Making a bootstrap see the offset charge of a circuit of four Josephson junctions on three islands

Superconducting islands 1, 2 and 3 and the ground, 0, are joined by the junctions 1–0, 2–0, 2–3 (flux phase π) and 3–0. A junction of the default area, 1, has capacitance C and Josephson energy 0.5, in units of e²/2C. A further capacitance 2C joins each of 1–2 and 2–3. H = 4(n − g)ᵀc⁻¹(n − g) + V, where c is the capacitance matrix in units of C, nⱼ = −i ∂/∂φⱼ counts Cooper pairs, with no cut-off, the offset charges are g = (0.5, 0.25, 0.75), and
  V = −0.5 cos φ₁ − 0.5 cos φ₂ − 0.5 cos φ₃ + 0.5 cos(φ₂ − φ₃).
Bound the ground energy E₀.

Bounds, including those on the charging energy, ε and the shift, are rounded outwards (lower ones down, upper ones up). Gaps and percentages come from the printed numbers.

Here c = [3, −2, 0; −2, 6, −3; 0, −3, 4], so the charging energy at g = 0 is (60n₁² + 64n₁n₂ + 48n₁n₃ + 48n₂² + 72n₂n₃ + 56n₃²)/29. With the offsets it is (60n₁² + 64n₁n₂ + 48n₁n₃ + 48n₂² + 72n₂n₃ + 56n₃² − 112n₁ − 110n₂ − 126n₃ + 89)/29. With uⱼ = exp(iφⱼ), n − g has the same commutators as n, so squares alone can't prove more than the ground energy at g = 0. But charges are integers, which makes each of these products P nonnegative:
  n₁(n₁ − 1), n₂(n₂ − 1), n₃(n₃ − 1), (n₁ + n₂)(n₁ + n₂ − 1), (n₁ + n₃ − 1)(n₁ + n₃ − 2), (n₂ + n₃ − 1)(n₂ + n₃ − 2), (n₁ − n₃)(n₁ − n₃ + 1), (n₁ − n₂)(n₁ − n₂ − 1), (n₂ − n₃)(n₂ − n₃ + 1), (n₁ + n₂ + n₃ − 1)(n₁ + n₂ + n₃ − 2)

Subtracting
  0.9n₁(n₁ − 1) + 0.3n₃(n₃ − 1) + 0.5(n₁ + n₂ + n₃ − 1)(n₁ + n₂ + n₃ − 2)
leaves the charging energy (194n₁² + 350n₁n₂ + 190n₁n₃ + 335n₂² + 430n₂n₃ + 328n₃² − 424n₁ − 665n₂ − 738n₃ + 600)/290, which is at least 0.3975 for all real n. Its offset can only raise the energy, so E₀ ≥ 0.3975 + min ε, where ε is the local energy of any exp F under (194n₁² + 350n₁n₂ + 190n₁n₃ + 335n₂² + 430n₂n₃ + 328n₃²)/290 + V. Take
  F = 0.37 cos φ₁ + 0.29 cos φ₂ + 0.26 cos φ₃ − 0.31 cos(φ₂ − φ₃)
  ∂₁F = −0.37 sin φ₁
  ∂₂F = −0.29 sin φ₂ + 0.31 sin(φ₂ − φ₃)
  ∂₃F = −0.26 sin φ₃ − 0.31 sin(φ₂ − φ₃)
  ε = (−992962 − 1464400 cos φ₁ − 774844 cos φ₂ − 978640 cos φ₃ + 265586 cos 2φ₁ + 375550 cos(φ₁ + φ₂) + 182780 cos(φ₁ + φ₃) − 182780 cos(φ₁ − φ₃) − 375550 cos(φ₁ − φ₂) + 281735 cos 2φ₂ + 324220 cos(φ₂ + φ₃) + 1131180 cos(φ₂ − φ₃) + 221728 cos 2φ₃ − 183520 cos(φ₁ + φ₂ − φ₃) + 183520 cos(φ₁ − φ₂ + φ₃) − 215760 cos(2φ₂ − φ₃) − 182156 cos(φ₂ − 2φ₃) + 223913 cos(2φ₂ − 2φ₃))/5800000
A sum of squares proves ε ≥ −0.61, so E₀ ≥ −0.2125. On the charge states (0, 0, 1), (0, 1, 0), (0, 1, 1), (1, −1, 1), (1, 0, 1), (1, 1, 0),
  H = [19/29, 0.25, −0.25, 0, −0.25, 0; 0.25, 27/29, −0.25, 0, 0, −0.25; −0.25, −0.25, 1, 0, 0, 0; 0, 0, 0, 37/29, −0.25, 0; −0.25, 0, 0, −0.25, 15/29, 0.25; 0, −0.25, 0, 0, 0.25, 39/29],
and the vector (0.79, −0.31, 0.15, 0.23, 1, −0.28) gives E₀ ≤ 0.20.

Level L imposes ⟨O†O⟩ ≥ 0 on products of up to L of V's exponentials, or up to L − 1 and one charge, and ⟨O†PO⟩ ≥ 0 on products of up to L − 1. The duals are checked exactly. The gap is the distance to the best upper bound, relative to the shift E₀(g) − E₀(0) ≈ 0.340.

L | free moments | lower bound without P | with P | gap | seconds
1 | 38 | −0.39 | −0.15 | 0.74 | 0.07
2 | 340 | −0.2429 | 0.0880 | 0.035 | 9

A trial state with all |nⱼ| ≤ 9 gives E₀ ≤ 0.100. At g = 0, the last bound without P and a similar trial state put E₀(0) in [−0.2429, −0.2399], so the shift lies in [0.3279, 0.3429]. At level 2 the heaviest term with P is about 0.73 O†PO, with P = n₁(n₁ − 1) and O ≈ 1 − 0.1u₁ + 0.2u₂ + 0.1u₃ − 0.1u₂⁻¹ − 0.1u₁⁻¹ − 0.1u₂u₃⁻¹, rounded to tenths and without any smaller terms.

kept at level 2 (selected cases) | lower bound | part of the full gain
no P | −0.2429 | 0%
only ⟨P⟩ ≥ 0 | 0.0008 | 73.6%
only single islands' P | 0.0290 | 82.2%
only P = n₁(n₁ − 1) | −0.0196 | 67.5%
only P = n₂(n₂ − 1) | −0.2091 | 10.2%
only P = n₃(n₃ − 1) | −0.1951 | 14.4%
only P = (n₁ + n₂)(n₁ + n₂ − 1) | −0.2075 | 10.7%
only P = (n₁ + n₃ − 1)(n₁ + n₃ − 2) | −0.2163 | 8.0%
only P = (n₂ + n₃ − 1)(n₂ + n₃ − 2) | −0.2429 | 0%
only P = (n₁ + n₂ + n₃ − 1)(n₁ + n₂ + n₃ − 2) | −0.0694 | 52.4%
everything | 0.0880 | 100%

The last optimum without P has ⟨n⟩ = g, and its least ⟨P⟩ is ⟨n₁(n₁ − 1)⟩ = −0.22, which no integer charge allows.

As the first offset varies, with the products P shifted to follow it:

g₁ | E₀, from level 2 and a trial state
0 | [−0.1915, −0.1867]
0.2 | [−0.1081, −0.1010]
0.4 | [0.0639, 0.0740]
0.6 | [0.0214, 0.0303]
0.8 | [−0.1412, −0.1355]